Three proposed lower bounds for LiHe⁴⁺ at R = 0.83

In atomic units and in the continuum, h = −∇²/2 − 3/r₁ − 2/r₂, with the centres fixed 0.83 apart. E is its lowest level.
Test these claims.
(a) The first atom has at least −9/2, and by Newton's theorem its cloud feels at most 2/0.83 from the other centre, so E ≥ −9/2 − 2/0.83.
(b) The 1s orbital of the first centre is that atom's exact ground state, so perturbing it to first order gives E ≥ −9/2 − 2·(1 − 3.49·e^(−4.98))/0.83.
(c) By Teller's theorem the total energy, with the repulsion 6/0.83, is at least that of the separated parts, so E ≥ −9/2 − 6/0.83.

Final and intermediate bounds are rounded outwards (lower ones down, upper ones up) unless marked otherwise, with their coefficients and those of P rounded in the safe direction. The gap comes from the printed bounds.

1. A bound that holds. Put ξ = (r₁ + r₂)/0.83, η = (r₂ − r₁)/0.83, x = (1 − η)/2 and ψ = (ξ + c)^σ·e^(βη − pξ)P(x), with σ = 4.15/(2p) − 1. Then hψ/ψ + 2p²/0.83² = (GP/P − f)/(2r₁r₂), where y = 1/(ξ + c),
f = σ[2pc + σ + 1 − 2(p(c² − 1) + cσ)y + (σ − 1)(c² − 1)y²] and GP = x(1 − x)(4(p² − β²)P + 4βP′ − P″) + (1 − 2x)((2β − 0.83)P − P′).
By Barta's inequality, P > 0 and GP ≥ P·max f prove that h is at least −2p²/R², with R the distance between the centres. P comes from the power series, and a polynomial is nonnegative on [0, 1] if its coefficients' running sums are.
At p = 1.58, σ = 4.15/3.16 − 1 ≈ 0.31329, and c = 0.9 gives f ≤ 1.303 + 0.012y + 0.041y² ≤ 1.321 for 0 < y ≤ 1/1.9.
With β = 0.6, P = 1 − 0.951x + 1.131x² − 0.283x³ + 0.397x⁴ + 0.061x⁵ has GP − 1.321P = 0.001601x − 0.0001066x² + 0.0097322x³ + 0.0121946x⁴ + 4.210017x⁵ − 3.6484616x⁶ − 0.5212816x⁷, with running sums 0, 0.001601, 0.0014944, 0.0112266, 0.0234212, 4.2334382, 0.5849766, 0.063695.
So E ≥ −2·1.58²/0.83² ≥ −7.248.

2. A trial state. Take e^(−1.44ξ)Y with Y = 1 + 0.6η + 0.6η² + 0.2η³. The volume element is (ξ² − η²)dξ dη. So for charges Z₁ and Z₂ and a decay rate w in ξ, ⟨h⟩ = 2⟨w²(ξ² − 1) + (1 − η²)Y′²/Y² − R(Z₁ + Z₂)ξ − R(Z₁ − Z₂)η⟩/(R²⟨ξ² − η²⟩), with separate averages over ξ and η. The weight e^(−2.88ξ) on ξ > 1 gives ⟨ξ⟩ = 97/72 and ⟨ξ²⟩ = 5017/2592. Also
Y² = 1 + 1.2η + 1.56η² + 1.12η³ + 0.6η⁴ + 0.24η⁵ + 0.04η⁶ and (1 − η²)Y′² = 0.36 + 1.44η + 1.8η² − 1.8η⁴ − 1.44η⁵ − 0.36η⁶.
The weight Y² has mean 288/175 on |η| < 1, and gives ⟨η⟩ = 0.4, ⟨η²⟩ = 181/405 and ⟨(1 − η²)Y′²/Y²⟩ = 1/3. So
⟨h⟩ ≈ 2(1.44²·0.9356 + 0.33333 − 4.15·1.3472 − 0.83·0.4)/(0.83²(1.9356 − 0.44691)), and ⟨h⟩ ≤ −7.117.

3. The claims.
(a) comes to −6.910 (rounded down), and is false: the trial state lies at least 0.207 below it. Newton's theorem needs a spherical cloud, and the electron can move towards the other centre.
(b) comes to −6.852 (rounded down), and is false: the trial state lies at least 0.265 below it. E is concave in the second charge, so its tangent is an upper bound.
(c) comes to −11.728 (rounded up). That's true, as E ≥ −7.248, but the argument fails. Teller's theorem is about the Thomas–Fermi functional, not the Schrödinger equation.

Result: −7.248 ≤ E ≤ −7.117. The gap is 1.8% of the trial state's total binding, 7.117.